Heat-bath dynamics of sequences of 5 letters with forbidden neighbours

Each site of an infinite chain holds one of a, b, c, d, e. There may be no string ae, bc, bd, be, cb, cc, cd, db, dc, dd, ea, eb or ee. All allowed configurations have equal weight. At rate 1 each site is redrawn given all the others. Bound the generator's gap Δ in equilibrium.

All bounds are rounded outwards (lower ones down, upper ones up). The percentage width comes from the printed bounds, as does the factor after “at least”, which is rounded down.

Minus the generator is H = Σhᵢ, with projectors hᵢ = 1 − (conditional average over site i). In each context, with a dot for that site, the odds of a:b:c:d:e are
1:1:1:1:0 in a·a
1:1:0:0:0 in a·b b·a b·b
0:0:1:1:0 in a·e e·a e·e
1:0:0:0:1 in c·c c·d d·c d·d
Elsewhere its value is forced.
The moves connect all fillings of 4 or more sites, so only constants are invariant.

H² is H plus anticommutators, and only nearby ones can be negative. They obey {hᵢ,hⱼ} ≥ −c(hᵢ + hⱼ), with c the largest canonical correlation below 1 between the two sites, given the rest. The leading cases, one for each nonzero value:
context | joint weights | c²
a··a | [[1,1,1,1,0], [1,1,0,0,0], [1,0,0,0,0], [1,0,0,0,0], [0,0,0,0,0]] | 16x² − 9x + 1 = 0, x = (9 + √17)/32
a··b | [[1,1,0,0,0], [1,1,0,0,0], [1,0,0,0,0], [1,0,0,0,0], [0,0,0,0,0]] | 1/4
So c ≤ 0.641: H² ≥ (1 − 2c)H has coefficient −0.282 and fails.

The transfer matrix on a, b, c, d, e is [[1,1,1,1,0], [1,1,0,0,0], [1,0,0,0,1], [1,0,0,0,1], [0,0,1,1,0]]. From x²(x³ − 2x² − 4x + 6) = 0 its top eigenvalue is 2.655, with eigenvector (1, 0.6041, 0.5257, 0.5257, 0.3959). Unrounded, these give P(aa) = 0.182, P(ab) = 0.110, P(ac) = 0.095, P(ad) = 0.095, P(ba) = 0.110, P(bb) = 0.066, P(ca) = 0.095, P(ce) = 0.038, P(da) = 0.095, P(de) = 0.038, P(ec) = 0.038, P(ed) = 0.038.

Upper bounds. A test function Σₓe^(ikx)uₓ gives Δ ≤ f/S, its Dirichlet form over its variance, per site. Below, [w] is 1 where the string w occurs and 0 elsewhere. For u = [c] − [e] at k = π, f sums probability × rate × |change|² over one direction of each move that contributes: (e→a) 0.07557 × 1/2 × 1; a(c→a)a 0.06837 × 1/4 × 1; a(c→b)a 0.06837 × 1/4 × 1; a(d→c)a 0.06837 × 1/4 × 1; a(d→c)e 0.02707 × 1/2 × 1; e(d→c) 0.03779 × 1/2 × 1. S is the Fourier sum of the covariances at all distances, and both come from unrounded values. The best few distinct bounds from each length of string, with k the best multiple of π/2 or π/3 for each u:
u | mean | covariance at distance 0, 1, … | k | S | f | Δ ≤
[a] | 0.482 | 0.250, −0.0509, 0.0411 | π | 0.617 | 0.143 | 0.232
[e] | 0.0756 | 0.0699, −0.00571, 0.0157 | π | 0.1624 | 0.03779 | 0.233
[a] − [c] | 0.349 | 0.494, −0.131, 0.118 | π | 1.494 | 0.2607 | 0.175
[c] − [e] | 0.0576 | 0.205, −0.0789, 0.0559 | π | 0.7384 | 0.1215 | 0.165
[ac] | 0.0954 | 0.0863, −0.00911, 0.00443 | π | 0.1385 | 0.08370 | 0.605
[ce] | 0.0378 | 0.0364, −0.00143, 0.00393 | π | 0.0595 | 0.0378 | 0.636
Optimizing u on 2, 3, 4 sites (7, 20, 52 parameters, 0.02 s) gives Δ ≤ 0.0529, 0.0494, 0.0489 at k = π.

Lower bounds. Let εₘ be the least nonzero level of m consecutive terms with the worst fixed boundary. Terms more than 1 apart commute, so their products are ≥ 0, and ‖h‖ ≤ 1. Squaring the block and adding its translates, as Knabe did, then gives Δ ≥ (mεₘ − 1)/(m − 1), which no length below makes positive. A semidefinite program also finds a γ for which H² − γH splits into positive m-term pieces and positive distant products, so Δ ≥ γ.
m | largest matrix | εₘ ≥ | that boundary | unknowns in the program | γ | seconds
2 | 8 | 0.3596 | a…a | 16 | fails (≈ −0.17) | 0.02
3 | 26 | 0.2213 | a…c | 156 | fails (≈ −0.048) | 0.06
4 | 60 | 0.1560 | a…a | 1200 | 0.0312 | 0.9
5 | 176 | 0.1301 | a…a | 8680 | 0.0437 | 83
6 | 436 | 0.1058 | a…a | – | not run | 0.3

So 0.0437 ≤ Δ ≤ 0.0489, a width of 11% of the upper bound. The level ε₆ exceeds Δ by a factor of at least 2.1.